Rydberg blockade on a king's graph with vacancies (9 atoms), at detuning Δ = 3

9 atoms sit on a square grid of spacing 1 (dots are empty):
  .  .  1  2
  3  4  5  6
  7  8  .  9
A radius of 1.6 blockades 17 pairs: 1–2, 1–4, 1–5, 1–6, 2–5, 2–6, 3–4, 3–7, 3–8, 4–5, 4–7, 4–8, 5–6, 5–8, 5–9, 6–9, 7–8. No such pair may be doubly excited. In units of half the Rabi frequency, H = −Σ σˣᵢ − Δk on the allowed configurations, where k counts excited atoms and Δ = 3. Bound the lowest energy E₀.

Bounds, including those on Hψ/ψ, ⟨k⟩ and the cliques' levels, are rounded outwards (lower ones down, upper ones up). Widths come from the printed bounds.

Keeping the blockade only inside the cliques {1,2,5,6}, {3,4,7,8}, {9} enlarges the space, which can only lower the energy. Each clique is then a superatom whose drive grows as √size, with lowest level −(3 + √(9 + 4×4))/2 = −4 and −(3 + √(9 + 4×1))/2 > −3.303, so E₀ ≥ −2×4 − 3.303 = −11.303.

Off-diagonal elements are ≤ 0, so E₀ ≥ min Hψ/ψ for any ψ > 0 (Barta). The N(k) configurations with k excitations leave at most F(k) atoms free to be excited. Take ψ = 1ᵏ. Then Hψ/ψ (last column) is lowest for an excited set that leaves the most free:
k | N | such a set | its free atoms | F | −k − 3k − F ≥
0 | 1 | {} | {1…9} | 9 | −9
1 | 9 | {9} | {1,2,3,4,7,8} | 6 | −10
2 | 19 | {2,9} | {3,4,7,8} | 4 | −12
3 | 7 | {1,3,9} | {} | 0 | −12
So this ψ gives E₀ ≥ −12.00. From above, ψ = 2.4ᵏ weights the rows by N×5.76ᵏ ≈ 1, 51.8, 630, 1338. The unrounded weights give ⟨k⟩ ≥ 2.635, so E₀ ≤ −(3 + 2/2.4)⟨k⟩ ≤ −10.10.

Now let ψ be any function of k. Barta gives E₀ ≥ −11.8 if every ratio r(k) = ψ(k+1)/ψ(k) has F(k)r(k) ≤ 11.8 − 3k − k/r(k−1). Rounding each down:
  r(0) = 11.8/9 → 1.311
  r(1) = (11.8 − 3 − 1/1.311)/6 → 1.339
  r(2) = (11.8 − 6 − 2/1.339)/4 → 1.076
and finally 11.8 − 9 − 3/1.076 ≈ 0.012 ≥ 0. This is a tridiagonal eigenproblem with squared off-diagonals (k+1)F(k) = 9, 12, 12. Rayleigh's upper bound replaces F(k) by its mean (k+1)N(k+1)/N(k), giving 9, 2²×19/9 ≈ 8.44, 3²×7/19 ≈ 3.32.

Or each excited atom brings its own factor:
atoms | neighbours | factor | true occupation ≈
9 | 9: {5,6} | 2.84 | 0.91
2 | 2: {1,5,6} | 1.78 | 0.60
3, 7 | 3: {4,7,8} | 1 | 0.23
1 | 1: {2,4,5,6} | 1.78 | 0.27
6 | 6: {1,2,5,9} | 0.26 | 0.001
8 | 8: {3,4,5,7} | 1 | 0.23
4 | 4: {1,3,5,7,8} | 1 | 0.11
5 | 5: {1,2,4,6,8,9} | 0.26 | 0.001
Of the 36 configurations, none is worse than the first of these three:
  none excited, all free: −2×1.78 − 4×1 − 2×0.26 − 2.84 ≥ −10.920
  {3} excited, {1,2,5,6,9} free: −3 − 1/1 − 2×1.78 − 2×0.26 − 2.84 ≥ −10.920
  {2,9} excited, {3,4,7,8} free: −6 − 1/1.78 − 1/2.84 − 4×1 ≥ −10.914
So E₀ ≥ −10.920, against −12.00 with one factor.

Barta's and Rayleigh's bounds, each optimized separately, with parameters counted after symmetry and widths relative to the 1.7685 that driving provably gains below −9:
  ψ(k), from the two tridiagonal eigenvalues (3 parameters): [−11.7923, −10.1720], 92%
  a factor per excited atom (8 parameters): [−10.9136, −10.7577], 8.8%
  × a function of k (10 parameters): [−10.8942, −10.7582], 7.7%
  × a factor per free atom (15 parameters): [−10.7829, −10.7682], 0.83%
  × pair factors at distance 2 in the blockade graph (22 parameters): [−10.7816, −10.7683], 0.75%
  eigenvector (all 36 configurations): [−10.7686, −10.7685]

Eigenvectors also give E₀ ≥ −10.128 at Δ = 2.75 and −11.42 at 3.25. By concavity in Δ, the ground state's ⟨k⟩ lies between 4(10.7685 − 10.128) = 2.562 and 4(11.42 − 10.7685) = 2.606. So a measurement finds one of the 7 maximum independent sets with probability ≥ ⟨k⟩ − 2 ≥ 0.562 (numerically 0.64).